LiHe₃⁸⁺ as an irregular planar cluster: a lower bound from the local energy of a combination of Slater functions

An electron moves around these fixed nuclei, with positions (x, y, z) in bohr:
  1: charge 3 at (−0.8, −0.1, 0)
  2: charge 2 at (0.2, −0.7, 0)
  3: charge 2 at (0.4, 1, 0)
  4: charge 2 at (1.8, −0.2, 0)
E is the ground-state energy. In atomic units, without the constant repulsion between the nuclei, H = −∇²/2 + V, where V is the sum over the nuclei of −(charge)/(distance from the nucleus). Write Δ for ∇².
A variational calculation with many Gaussians gives E ≈ −8.41 (computed). The task is to prove a lower bound without a basis set.

Terms that are alike share a coefficient, and are written as sums:
  Σ is over all the nuclei
  Σ_C is over nucleus 3
  Σ_K is over the pair (1, 2), 1.2 apart
  Σ_L is over the pair (1, 3), 1.6 apart
  Σ_M is over the pair (2, 3), 1.7 apart
  Σ_N is over the pair (2, 4), 1.7 apart
  Σ_O is over the pair (3, 4), 1.8 apart
  Σ_T is over the triple (1, 2, 3)
Inside a sum, a, b and d are the electron's distances from the first, second and third nucleus. So |∇a| = 1 and Δa = 2/a, and c = ∇a·∇b is the cosine of the angle between the directions to the two nuclei. Also r² = x² + y² + z².

For a positive function P, which may have cusps but no kink across a surface, the local energy of φ = P is
  W = Hφ/φ = V − ΔP/(2P).
For any state ψ, integration by parts gives ⟨ψ|H − W|ψ⟩ = ∫|∇ψ − ψ∇φ/φ|²/2 ≥ 0, so E ≥ inf W (Barta's inequality). If P is a linear combination of fixed functions, W ≥ a given bound is one linear constraint on the coefficients for each point, so the best bound comes from linear programs, and needs no integrals. Only a few constraints are active. Adding a multiple of f to P changes W at the rate ((V − W)f − Δf/2)/P. The sum of these rates, weighted by the active constraints' Lagrange multipliers, is the rate at which the best bound starts to change, so it gives the coefficient's sign. The exception is an f that outgrows P far away, as a negative coefficient would then make P negative. Limits are for ε → 0⁺. Where W diverges, the constraint is that its leading coefficient is not negative, and the rates are those of that coefficient. The rates use the printed coefficients. Multipliers and optimized values are only computed. The multipliers add up to 1, apart from those where W diverges, and negligible ones are left out. “Proved” means that P > 0 and W ≥ the bound were verified for all configurations by interval arithmetic on boxes, with 1/r as a coordinate far away, and with each pole bounded through its coefficient. Proved bounds are rounded down, and the gaps and their percentages come from the bounds and E as printed.

Far away, W tends to −k²/2 if P falls off as exp(−kr), so the bound can only approach E if k ≤ √(−2E) ≈ 4.10. Start with equal orbitals on all the nuclei, P = Σ(exp(−3.6a)). At a nucleus, W has a pole with coefficient 3.6/P minus the charge. For one nucleus of each kind:
  nucleus 1: P ≈ 1.018, coefficient 0.536
  nucleus 2: P ≈ 1.020, coefficient 1.529
  nucleus 3: P ≈ 1.006, coefficient 1.579
  nucleus 4: P ≈ 1.004, coefficient 1.586
No pole is negative, and E ≥ −11.5 is proved, which leaves a gap of 3.1 to the computed E. W is lowest at (−0.05, 0.11, 0), 0.78 from nucleus 1, which is constraint (1).

Each new term comes from a scan of simple ones, with exponents and constants sized from the variational calculation. Every candidate in turn is added, with all the coefficients roughly optimized, and is set aside if that fails or makes them very large. One of the rest is picked by how close its bound comes to the computed E, with a penalty for a long formula. The other candidates shown are sampled afterwards, favouring those that gain, but leaving out any that beat it or nearly tie. Pairs of the candidates shown are tried too, though some may be skipped. A pair is kept only if it looks clearly better than those tried that include the term picked and have no tiny coefficient. The search also tries dropping a term that it added earlier. These tries are reported only when they are adopted.

Round 1. About 170 candidates are tried for a term βf, including these:
  f = y² exp(−3.6√(0.5 + r²))/(0.5 + r²), Δf = (2/(0.5 + r²) − 25.2y²/((0.5 + r²)√(0.5 + r²)) − 14y²/(0.5 + r²)² + 12.96r²y²/(0.5 + r²)² + 18r²y²/((0.5 + r²)²√(0.5 + r²)) + 8r²y²/(0.5 + r²)³) exp(−3.6√(0.5 + r²)).
  f = Σ_O(exp(−1.8a − 1.8b)), Δf = Σ_O((−3.6/a − 3.6/b + 6.48(1 + c)) exp(−1.8a − 1.8b)).
  f = Σ_T(exp(−1.2a − 1.2b − 1.2d)).
  f = Σ_T((a + b + d) exp(−1.2a − 1.2b − 1.2d)). It outgrows P far away, so β ≥ 0.
With all the coefficients optimized again:
  f | rate at (1) | best β | bound
  y² exp(−3.6√(0.5 + r²))/(0.5 + r²) | −0.65 | no gain (meaning under about 1% of what is left to gain)
  Σ_O(exp(−1.8a − 1.8b)) | 0.032 | no gain
  Σ_T(exp(−1.2a − 1.2b − 1.2d)) | 2.0 | 7.3 | −9.7
  Σ_T((a + b + d) exp(−1.2a − 1.2b − 1.2d)) | 4.1 | 1.7 | −10.1
Keep Σ_T(exp(−1.2a − 1.2b − 1.2d)), so that P = Σ(exp(−3.6a)) + β Σ_T(exp(−1.2a − 1.2b − 1.2d)).
With β = 7, E ≥ −9.76 is proved, which leaves a gap of 1.4.
At the optimum, the active constraints are:
  (1) (1.01, −0.37, 0), 0.81 from nucleus 4: multiplier 0.79
  (2) (−0.67, −0.27, 0), 0.21 from nucleus 1: multiplier 0.21

Round 2. About 170 candidates are tried for a term γf, including these:
  f = Σ_N((a − b) exp(−3.6a)), Δf = Σ_N((2/a − 2/b − 14.4 + 7.2b/a + 12.96a − 12.96b + 7.2c) exp(−3.6a)).
  f = Σ_K(exp(−3.6b)/(1 + a)), Δf = Σ_K((−7.2/(b(1 + a)) + 12.96/(1 + a) − 2/(a(1 + a)²) + 7.2c/(1 + a)² + 2/(1 + a)³) exp(−3.6b)).
  f = Σ_M(b² exp(−3.6a)), Δf = Σ_M((6 − 7.2b²/a + 12.96b² − 14.4bc) exp(−3.6a)). It outgrows P far away, so γ ≥ 0.
  f = z² exp(−6√(0.5 + r²)), Δf = (2 + 36r²z²/(0.5 + r²) + 6r²z²/((0.5 + r²)√(0.5 + r²)) − 42z²/√(0.5 + r²)) exp(−6√(0.5 + r²)).
  f = Σ_K(exp(−1.8a − 1.8b)), Δf = Σ_K((−3.6/a − 3.6/b + 6.48(1 + c)) exp(−1.8a − 1.8b)).
  f = Σ_N(exp(−1.8a − 3.6b)), Δf = Σ_N((−3.6/a − 7.2/b + 3.24(5 + 4c)) exp(−1.8a − 3.6b)).
  f = Σ_M((a + b) exp(−1.8a − 1.8b)), Δf = Σ_M((2/a − 3.6(a + b)/a + 2/b − 3.6(a + b)/b − 7.2(1 + c) + 6.48(1 + c)(a + b)) exp(−1.8a − 1.8b)). It outgrows P far away, so γ ≥ 0.
With all the coefficients optimized again:
  f | rates at (1), (2) | weighted sum | best γ | bound
  Σ_N((a − b) exp(−3.6a)) | 2.1, 0.69 | 1.8 | 0.37 | −9.50
  Σ_K(exp(−3.6b)/(1 + a)) | −0.14, −0.18 | −0.15 | −1.3 | −9.54
  Σ_M(b² exp(−3.6a)) | −0.99, −1.3 | −1.1 | no gain
  z² exp(−6√(0.5 + r²)) | −0.0030, −0.0032 | −0.0030 | −24 | −9.68
  Σ_K(exp(−1.8a − 1.8b)) | −0.050, 0.25 | 0.013 | no gain
  Σ_N(exp(−1.8a − 3.6b)) | 0.52, −0.00062 | 0.41 | 0.14 | −9.70
  Σ_M((a + b) exp(−1.8a − 1.8b)) | 0.61, −0.27 | 0.43 | 0.082 | −9.72
Keep Σ_N((a − b) exp(−3.6a)), so that P = Σ(exp(−3.6a)) + β Σ_T(exp(−1.2a − 1.2b − 1.2d)) + γ Σ_N((a − b) exp(−3.6a)).
With γ = 0.36 and β = 7, E ≥ −9.51 is proved, which leaves a gap of 1.1.

Round 3. About 170 candidates are tried for a term δf, including these:
  f = Σ_M((a + b)² exp(−1.8a − 1.8b)), Δf = Σ_M((4(a + b)/a − 3.6(a + b)²/a + 4(a + b)/b − 3.6(a + b)²/b + 4(1 + c) − 14.4(1 + c)(a + b) + 6.48(1 + c)(a + b)²) exp(−1.8a − 1.8b)). It outgrows P far away, so δ ≥ 0.
  f = Σ_N(exp(−1.8a − 3.6b)).
  f = Σ_M(a² exp(−3.6b)), Δf = Σ_M((6 − 7.2a²/b + 12.96a² − 14.4ac) exp(−3.6b)). It outgrows P far away, so δ ≥ 0.
  f = Σ_T((a + b + d) exp(−1.2a − 1.2b − 1.2d)). It outgrows P far away, so δ ≥ 0.
  f = Σ_L(exp(−1.8a − 3.6b)), Δf = Σ_L((−3.6/a − 7.2/b + 3.24(5 + 4c)) exp(−1.8a − 3.6b)).
With all the coefficients optimized again:
  f | best δ | bound
  Σ_M((a + b)² exp(−1.8a − 1.8b)) | 0.033 | −9.46
  Σ_N(exp(−1.8a − 3.6b)) | no gain
  Σ_M(a² exp(−3.6b)) | no gain
  Σ_T((a + b + d) exp(−1.2a − 1.2b − 1.2d)) | 0.29 | −9.46
  Σ_L(exp(−1.8a − 3.6b)) | −4.5 | −9.40
Keep Σ_L(exp(−1.8a − 3.6b)), so that P = Σ(exp(−3.6a)) + β Σ_T(exp(−1.2a − 1.2b − 1.2d)) + γ Σ_N((a − b) exp(−3.6a)) + δ Σ_L(exp(−1.8a − 3.6b)).
With δ = −4, γ = 0.35 and β = 6, E ≥ −9.43 is proved, which leaves a gap of 1.0.

Round 4. So far k = 3.6. Try other values in P = Σ(exp(−ka)) + β Σ_T(exp(−ka/3 − kb/3 − kd/3)) + γ Σ_N((a − b) exp(−ka)) + δ Σ_L(exp(−0.5ka − kb)), with k/3 rounded up to two digits, optimizing the coefficients for each:
  k = 2.9: −13.36
  k = 3.2: −9.67
  k = 3.5: −9.36
  k = 3.6: −9.40
  k = 3.8: −9.75
  k = 4.1: −10.47
Keep k = 3.5, so that P = Σ(exp(−3.5a)) + β Σ_T(exp(−1.2a − 1.2b − 1.2d)) + γ Σ_N((a − b) exp(−3.5a)) + δ Σ_L(exp(−1.75a − 3.5b)).
With δ = −4, γ = 0.35 and β = 6.2, E ≥ −9.37 is proved, which leaves a gap of 0.96.
At the optimum, the active constraints are:
  (1) (−0.65, −0.38, 0), 0.32 from nucleus 1: multiplier 0.76
  (2) (−0.27, −0.87, 0), 0.50 from nucleus 2: multiplier 0.22
  (3) (−0.03, 0.76, 0), 0.49 from nucleus 3: multiplier 0.02

Round 5. About 170 candidates are tried for a term ηf, including these:
  f = Σ_O(ab exp(−3a − 3b)), Δf = Σ_O((2a/b + 2b/a − 6a(2 + c) − 6b(2 + c) + 2c + 18ab(1 + c)) exp(−3a − 3b)).
  f = Σ_T(abd exp(−1.2a − 1.2b − 1.2d)).
  f = Σ_K(exp(−3.5a)/(1 + b)), Δf = Σ_K((−7/(a(1 + b)) + 12.25/(1 + b) − 2/(b(1 + b)²) + 7c/(1 + b)² + 2/(1 + b)³) exp(−3.5a)).
  f = Σ_C(a² exp(−6a)), Δf = Σ_C((6 − 36a + 36a²) exp(−6a)).
  f = Σ_K((a − b)² exp(−1.75a − 1.75b)), Δf = Σ_K((4(a − b)/a − 3.5(a − b)²/a − 4(a − b)/b − 3.5(a − b)²/b + 4(1 − c) + 6.125(1 + c)(a − b)²) exp(−1.75a − 1.75b)).
  f = Σ_M(ab exp(−1.75a − 1.75b)), Δf = Σ_M((2a/b + 2b/a − 3.5a(2 + c) − 3.5b(2 + c) + 2c + 6.125ab(1 + c)) exp(−1.75a − 1.75b)). It outgrows P far away, so η ≥ 0.
  f = Σ_K(exp(−1.75a − 1.75b)/(a + b)), Δf = Σ_K((−3.5/(a(a + b)) − 3.5/(b(a + b)) + 6.125(1 + c)/(a + b) − 2/(a(a + b)²) − 2/(b(a + b)²) + 7(1 + c)/(a + b)² + 4(1 + c)/(a + b)³) exp(−1.75a − 1.75b)).
With all the coefficients optimized again:
  f | rates at (1), (2), (3) | weighted sum | best η | bound
  Σ_O(ab exp(−3a − 3b)) | −0.00034, −0.00056, 0.0014 | −0.00035 | no gain
  Σ_T(abd exp(−1.2a − 1.2b − 1.2d)) | −0.16, 0.11, 0.071 | −0.096 | no gain
  Σ_K(exp(−3.5a)/(1 + b)) | 0.77, −0.081, −0.099 | 0.57 | 1.5 | −9.20
  Σ_C(a² exp(−6a)) | −0.0022, −0.0012, 0.33 | 0.0047 | 4.2 | −9.34
  Σ_K((a − b)² exp(−1.75a − 1.75b)) | −0.054, −0.41, −0.032 | −0.13 | −0.25 | −9.33
  Σ_M(ab exp(−1.75a − 1.75b)) | −0.095, 0.11, 0.19 | −0.044 | no gain
  Σ_K(exp(−1.75a − 1.75b)/(a + b)) | 0.89, 0.77, −0.060 | 0.84 | 0.19 | −9.26
Keep Σ_K(exp(−3.5a)/(1 + b)), so that P = Σ(exp(−3.5a)) + β Σ_T(exp(−1.2a − 1.2b − 1.2d)) + γ Σ_N((a − b) exp(−3.5a)) + δ Σ_L(exp(−1.75a − 3.5b)) + η Σ_K(exp(−3.5a)/(1 + b)).
With η = 2, δ = −5, γ = 0.28 and β = 10, E ≥ −9.22 is proved, which leaves a gap of 0.81.

So far, P = Σ(exp(−3.5a)) + 10 Σ_T(exp(−1.2a − 1.2b − 1.2d)) + 0.28 Σ_N((a − b) exp(−3.5a)) − 5 Σ_L(exp(−1.75a − 3.5b)) + 2 Σ_K(exp(−3.5a)/(1 + b))
gives E ≥ −9.22. The gap is 9.6% of the binding energy, −E.

The search went further. Those steps are left out, as each gained little or was not proved, but they did lead to a better bound. The best one proved is E ≥ −9.11, which leaves a gap of 0.70, and comes from
  P = Σ(exp(−3.5a)) + 6 Σ_T(exp(−1.2a − 1.2b − 1.2d)) + 0.2 Σ_N((a − b) exp(−3.5a)) + 0.3 Σ_L(exp(−1.75a − 3.5b)) + 2 Σ_K(exp(−3.5a)/(1 + b)) + 2r² exp(−3.5√(0.5 + r²)).